Two-dimensional Be²⁺ in a cavity of radius 0.1: a lower bound from the local energy, built term by term

Electrons 1 and 2 move in the xy plane around a fixed nucleus of charge 4. Their distances from it are a and b, and from each other u, and ∇ acts on the coordinates of both. A hard wall confines them to a ≤ 0.1 and b ≤ 0.1. E is the ground-state energy. In atomic units
  H = −∇²/2 + V, with V = −4/a − 4/b + 1/u.
A large variational calculation gives E ≈ 305.301 (computed). The task is to prove a lower bound without a basis set.

Use Hylleraas's coordinates s = a + b, t = a − b and u. Let p = ab, and let c = (a² + b² − u²)/(2ab) be the cosine of the angle at the nucleus. So V = 1/u − 4s/p, and the configurations are |t| ≤ u ≤ s, with a ≤ 0.1 and b ≤ 0.1. The lowest state is unique and has no nodes, so it is a function of s, t and u that is even in t. With Δ = ∇²,
  |∇s|² = 2, |∇t|² = 2, |∇u|² = 2, ∇s·∇t = 0, ∇s·∇u = s(1 − c)/u, ∇t·∇u = t(1 + c)/u, Δs = s/p, Δt = −t/p, Δu = 2/u.

The local energy of φ = exp(−S) is
  W = Hφ/φ = V + ΔS/2 − |∇S|²/2.
For any state ψ of this form, integration by parts gives ⟨ψ|H − W|ψ⟩ = ∫|∇ψ − ψ∇φ/φ|²/2 ≥ 0, so E ≥ inf W (Barta's inequality). Here S must be finite inside the region. It may have cusps, but no kink across a surface, which would add a delta function to W. W is concave in the coefficients of S, so optimizing them is a convex problem with one constraint for each configuration, and only a few constraints are active. Adding a multiple of f to S changes W at the rate Δf/2 − ∇S·∇f. It can raise the best bound by at most its coefficient times the sum of these rates, weighted by the active constraints' Lagrange multipliers. Limits are for ε → 0⁺. Where W diverges, the constraint is that its leading coefficient is not negative, and the rates are those of that coefficient. The rates use the printed coefficients. Multipliers and optimized values are only computed. The multipliers add up to 1, apart from those where W diverges, and negligible ones are left out. “Proved” means that W ≥ the bound, with its denominators cleared, was verified rigorously for all configurations by Bernstein subdivision. Proved bounds are rounded down, and the gaps and their percentages come from the bounds and E as printed.

Start with S = αs + βu + γ(ln(0.01 − a²) + ln(0.01 − b²)), for which
  W = (β + 1)/u − β² + (α − 8)s/(2p) − 2γ/(0.01 − a²) − 2γa²/(0.01 − a²)² − 2γ/(0.01 − b²) − 2γb²/(0.01 − b²)² − (α − γa/(0.01 − a²) − γb/(0.01 − b²))² − (γb/(0.01 − b²) − γa/(0.01 − a²))² − βs(1 − c)(α − γa/(0.01 − a²) − γb/(0.01 − b²))/u − βt(1 + c)(γb/(0.01 − b²) − γa/(0.01 − a²))/u.
With γ = −1, β = −0.5 and α = 8, E ≥ 276 is proved, which leaves a gap of 29 to the computed E.
At the optimum, the active constraints are:
  (1) s = 0.1, t = 0, u = 0.05 (60° apart as seen from the nucleus): multiplier 1
  (2) s = 0.2 − ε, t = 0, u = ε (electrons 1 and 2 together, both at the wall): ε²W → −4γ² − 4γ, multiplier 37
  (3) s = 0.05 + ε, t = 0.05, u = 0.05 (electron 2 at the nucleus, in line on the same side of the nucleus): εW → α − 8, multiplier 22
Constraint (1) lies on t = 0, where
  W = −β²(s² − u²)/s² + 2(α − 8)/s + (β + 1)/u − 400γ/(1 − 25s²) − 10000γs²/(1 − 25s²)² − (α + βu/s − 100γs/(1 − 25s²))².

Each new term comes from a scan of simple ones, with constants sized from the variational wave function. Every candidate in turn is added, with all the coefficients roughly optimized, and one is picked by how much of the gap it closes, with a penalty for a long Δf. The other candidates shown are sampled afterwards, favouring those that gain, but leaving out any that beat it or nearly tie. Pairs of the candidates shown are tried too, though some may be skipped. A pair is kept only if it looks clearly better than those tried that include the term picked and have no tiny coefficient. The search also tries dropping a term that it added earlier, or changing any constant in it. These tries are reported only when they are adopted.

Round 1. About 100 candidates are tried for a term δf, including these:
  f = s²t², Δf = 4s² + 4t².
  f = (s² + t²)², Δf = 48(s² + t²).
  f = u²/(0.2 + s)³, Δf = 8/(0.2 + s)³ − 12s(1 − c)/(0.2 + s)⁴ − 3su²/(p(0.2 + s)⁴) + 24u²/(0.2 + s)⁵.
  f = ln(0.01 + a) + ln(0.01 + b), Δf = 1/(a(0.01 + a)) − 1/(0.01 + a)² + 1/(b(0.01 + b)) − 1/(0.01 + b)².
With all the coefficients optimized again:
  f | rates at (1), (2), (3) | weighted sum | best δ | bound
  s²t² | 0.02, 0, 0 | 0.02 | 790 | 288.8
  (s² + t²)² | 0.071, 0, 0 | 0.071 | 70 | 280.1
  u²/(0.2 + s)³ | 69, 0, −1.9 | 27 | no gain (meaning under about 1% of what is left to gain)
  ln(0.01 + a) + ln(0.01 + b) | −650, 0, 100 | 1600 | 0.0064 | 281.7
Keep s²t², so that S = αs + βu + γ(ln(0.01 − a²) + ln(0.01 − b²)) + δs²t².
With δ = 800, γ = −0.994, β = −0.6 and α = 8, E ≥ 288.4 is proved, which leaves a gap of 17.
At the optimum, the active constraints are:
  (1) s = 0.0856, t = 0.0005, u = 0.0443 (62° apart as seen from the nucleus): multiplier 0.94
  (2) s = 0.103, t = 0.075, u = 0.075 (in line on the same side of the nucleus): multiplier 0.06
  (3) s = 0.05 + ε, t = 0.05, u = 0.05 (electron 2 at the nucleus, in line on the same side of the nucleus): εW → α − 8, multiplier 16

Round 2. About 100 candidates are tried for a term ηf, including these:
  f = u³, Δf = 18u.
  f = ln(3/1000 + s² + t²), Δf = 16000(3 + 500s² + 500t²)/(3 + 1000s² + 1000t²)².
  f = u²/(0.2 + u), Δf = 8/(0.2 + u) − 10u/(0.2 + u)² + 4u²/(0.2 + u)³.
  f = s³, Δf = 12s + 3s³/p.
  f = (s² + t²)².
  f = t²/(0.1 + s)³, Δf = 4/(0.1 + s)³ − 2t²/(p(0.1 + s)³) − 3st²/(p(0.1 + s)⁴) + 24t²/(0.1 + s)⁵.
One more from the sample is left out, because its weighted sum of rates is unreliable.
With all the coefficients optimized again:
  f | rates at (1), (2), (3) | weighted sum | best η | bound
  u³ | 0.29, −0.74, 0 | 0.23 | 15 | 290.7
  ln(3/1000 + s² + t²) | −100, −1500, 0 | −180 | −0.014 | 290.2
  u²/(0.2 + u) | 7.0, −29, 0 | 4.8 | 1.0 | 293.3
  s³ | 0.23, −1.4, 0.0075 | 0.25 | 6.3 | 289.2
  (s² + t²)² | 0.085, −0.73, 0 | 0.036 | 130 | 292.2
  t²/(0.1 + s)³ | 310, −960, −44 | −470 | no gain
Keep u²/(0.2 + u), so that S = αs + βu + γ(ln(0.01 − a²) + ln(0.01 − b²)) + δs²t² + ηu²/(0.2 + u).
With η = 1, δ = 800, γ = −0.99, β = −0.93 and α = 8, E ≥ 292.8 is proved, which leaves a gap of 13.
At the optimum, the active constraints are:
  (1) s = 0.087, t = 0, u = 0.087 (in line on opposite sides of the nucleus): multiplier 0.41
  (2) s = 0.086, t = 0.001, u = 0.029 (39° apart as seen from the nucleus): multiplier 0.34
  (3) s = 0.084, t = 0.021, u = 0.021 (in line on the same side of the nucleus): multiplier 0.19
  (4) s = 0.106, t = 0.072, u = 0.106 (in line on opposite sides of the nucleus): multiplier 0.06
  (5) s = 0.05 + ε, t = 0.05, u = 0.05 (electron 2 at the nucleus, in line on the same side of the nucleus): εW → α − 8, multiplier 16
Constraint (1) lies on s = u, t = 0, where
  W = (2α + β − 15)/u + 2δu² − 400γ/(1 − 25u²) − 10000γu²/(1 − 25u²)² + 4η/(0.2 + u) − 5ηu/(0.2 + u)² + 2ηu²/(0.2 + u)³ − (α + β − 100γu/(1 − 25u²) + 2ηu/(0.2 + u) − ηu²/(0.2 + u)²)².

Round 3. About 90 candidates are tried for a term ζf, including these:
  f = u/(0.03 + s), Δf = 2/(u(0.03 + s)) − 2s(1 − c)/(u(0.03 + s)²) − su/(p(0.03 + s)²) + 4u/(0.03 + s)³.
  f = u²/(0.02 + s²), Δf = 8/(0.02 + s²) − 8s²(1 − c)/(0.02 + s²)² − 4u²/(0.02 + s²)² − 2s²u²/(p(0.02 + s²)²) + 16s²u²/(0.02 + s²)³.
  f = u³.
  f = ln(3/1000 + s² + t²).
  f = su²/(3/1000 + s² + t²).
  f = ln(1/2000 + a²) + ln(1/2000 + b²), Δf = 4/(1/2000 + a²) − 4a²/(1/2000 + a²)² + 4/(1/2000 + b²) − 4b²/(1/2000 + b²)².
  f = u³/(0.2 + s)³, Δf = 18u/(0.2 + s)³ − 18su(1 − c)/(0.2 + s)⁴ − 3su³/(p(0.2 + s)⁴) + 24u³/(0.2 + s)⁵.
With all the coefficients optimized again:
  f | rates at (1), (2), (3), (4), (5) | weighted sum | best ζ | bound
  u/(0.03 + s) | −170, 220, 410, −330, −7.8 | −62 | no gain
  u²/(0.02 + s²) | −140, 120, 140, −500, −0.49 | −28 | −0.061 | 293.8
  u³ | −0.044, 0.23, 0.18, −2.6, 0 | −0.062 | no gain
  ln(3/1000 + s² + t²) | −110, −110, −130, −1500, 0 | −200 | −0.015 | 295.0
  su²/(3/1000 + s² + t²) | −43, 25, 27, −52, 0.31 | −2.2 | no gain
  ln(1/2000 + a²) + ln(1/2000 + b²) | −970, −970, −820, −840, 0 | −930 | −0.0044 | 296.7
  u³/(0.2 + s)³ | −14, 9.5, 8.0, −80, −0.096 | −7.3 | −0.084 | 293.5
Keep ln(1/2000 + a²) + ln(1/2000 + b²), so that S = αs + βu + γ(ln(0.01 − a²) + ln(0.01 − b²)) + δs²t² + ηu²/(0.2 + u) + ζ(ln(0.0005 + a²) + ln(0.0005 + b²)).
With ζ = −0.0043, η = 1.1, δ = 630, γ = −0.999, β = −0.96 and α = 8, E ≥ 296.4 is proved, which leaves a gap of 8.9.
At the optimum, the active constraints are:
  (1) s = 0.088, t = 0, u = 0.088 (in line on opposite sides of the nucleus): multiplier 0.44
  (2) s = 0.0683, t = 0.0498, u = 0.0498 (in line on the same side of the nucleus): multiplier 0.33
  (3) s = 0.08, t = 0.0165, u = 0.0165 (in line on the same side of the nucleus): multiplier 0.22
  (4) s = 0.103, t = 0.0865, u = 0.103 (in line on opposite sides of the nucleus): multiplier 0.01
  (5) s = 0.05 + ε, t = 0.05, u = 0.05 (electron 2 at the nucleus, in line on the same side of the nucleus): εW → α − 8, multiplier 1.4

Round 4. About 90 candidates are tried for a term κf, including these:
  f = u(s² + t²), Δf = 2(s² + t² + 12u²)/u.
  f = su, Δf = 2s(2 − c)/u + su/p.
  f = su², Δf = 4s(3 − c) + su²/p.
  f = (s² + t²)².
With all the coefficients optimized again:
  f | rates at (1), (2), (3), (4), (5) | weighted sum | best κ | bound
  u(s² + t²) | 0.29, 0.30, 0.48, −9.9, 0 | 0.23 | 13 | 298.3
  su | −1.5, 1.6, 4.4, −32, 0.05 | 0.59 | 0.38 | 296.8
  su² | 0.027, 0.23, 0.31, −5.0, 0.0025 | 0.11 | 7.9 | 297.1
  (s² + t²)² | 0.086, 0.079, 0.083, −2.2, 0 | 0.060 | 97 | 300.5
Keep (s² + t²)², so that S = αs + βu + γ(ln(0.01 − a²) + ln(0.01 − b²)) + δs²t² + ηu²/(0.2 + u) + ζ(ln(0.0005 + a²) + ln(0.0005 + b²)) + κ(s² + t²)².
With κ = 100, ζ = −0.0045, η = 1, δ = 460, γ = −0.988, β = −0.93 and α = 8, E ≥ 300.2 is proved, which leaves a gap of 5.1.
At the optimum, the active constraints are:
  (1) s = 0.054, t = 0.033, u = 0.033 (in line on the same side of the nucleus): multiplier 0.388
  (2) s = 0.09, t = 0, u = 0.09 (in line on opposite sides of the nucleus): multiplier 0.3
  (3) s = 0.087, t = 0, u = 0.026 (35° apart as seen from the nucleus): multiplier 0.23
  (4) s = 0.129, t = 0.046, u = 0.129 (in line on opposite sides of the nucleus): multiplier 0.08
  (5) s = 0.176, t = 0, u = 0.01 (7° apart as seen from the nucleus): multiplier 0.002
  (6) s = 0.05 + ε, t = 0.05, u = 0.05 (electron 2 at the nucleus, in line on the same side of the nucleus): εW → α − 8, multiplier 3.1

Round 5. About 90 candidates are tried for a term νf, including these:
  f = u²/(0.03 + s)³, Δf = 8/(0.03 + s)³ − 12s(1 − c)/(0.03 + s)⁴ − 3su²/(p(0.03 + s)⁴) + 24u²/(0.03 + s)⁵.
  f = u²/(0.05 + u), Δf = 8/(0.05 + u) − 10u/(0.05 + u)² + 4u²/(0.05 + u)³.
  f = ln(0.05 + s − u), Δf = −2/(u(0.05 + s − u)) + s/(p(0.05 + s − u)) − 4/(0.05 + s − u)² + 2s(1 − c)/(u(0.05 + s − u)²).
  f = u²/(s + u), Δf = 2(4s³ − s²u − 2su² − 3t²u)/((s + u)²(s² − t²)).
  f = t²u², Δf = 8t²(2 + c) + 4u² − 2t²u²/p.
With all the coefficients optimized again:
  f | rates at (1), (2), (3), (4), (5), (6) | weighted sum | best ν | bound
  u²/(0.03 + s)³ | 7000, −1100, 2200, 560, 470, −180 | 2400 | 0.00050 | 301.4
  u²/(0.05 + u) | 23, −21, 28, −85, 51, 0 | 2.4 | 0.16 | 300.7
  ln(0.05 + s − u) | −290, 220, −500, 200, −1200, 20 | −86 | −0.0069 | 300.9
  u²/(s + u) | 22, −16, 22, −49, 20, −0.25 | 4.1 | 0.19 | 300.9
  t²u² | 0.0116, 0.0162, 0.00135, −0.124, 0.0002, −0.00025 | −0.0010 | no gain
Keep u²/(0.03 + s)³, so that S = αs + βu + γ(ln(0.01 − a²) + ln(0.01 − b²)) + δs²t² + ηu²/(0.2 + u) + ζ(ln(0.0005 + a²) + ln(0.0005 + b²)) + κ(s² + t²)² + νu²/(0.03 + s)³.
With ν = 0.0005, κ = 100, ζ = −0.007, η = 1, δ = 480, γ = −0.9863, β = −0.955 and α = 8.115, E ≥ 301.3 is proved, which leaves a gap of 4.0.
The search went further, but those steps are left out, as each gained little or was not proved.

In all, S = 8.115s − 0.955u − 0.9863(ln(0.01 − a²) + ln(0.01 − b²)) + 480s²t² + u²/(0.2 + u) − 0.007(ln(0.0005 + a²) + ln(0.0005 + b²)) + 100(s² + t²)² + 0.0005u²/(0.03 + s)³
gives E ≥ 301.3. The gap is 14% of the first one. Optimized, all the terms give 301.4, and leaving out one that was added earlier would give:
  without s²t²: 295.1
  without u²/(0.2 + u): 297.3
  without ln(1/2000 + a²) + ln(1/2000 + b²): 296.3
  without (s² + t²)²: 297.2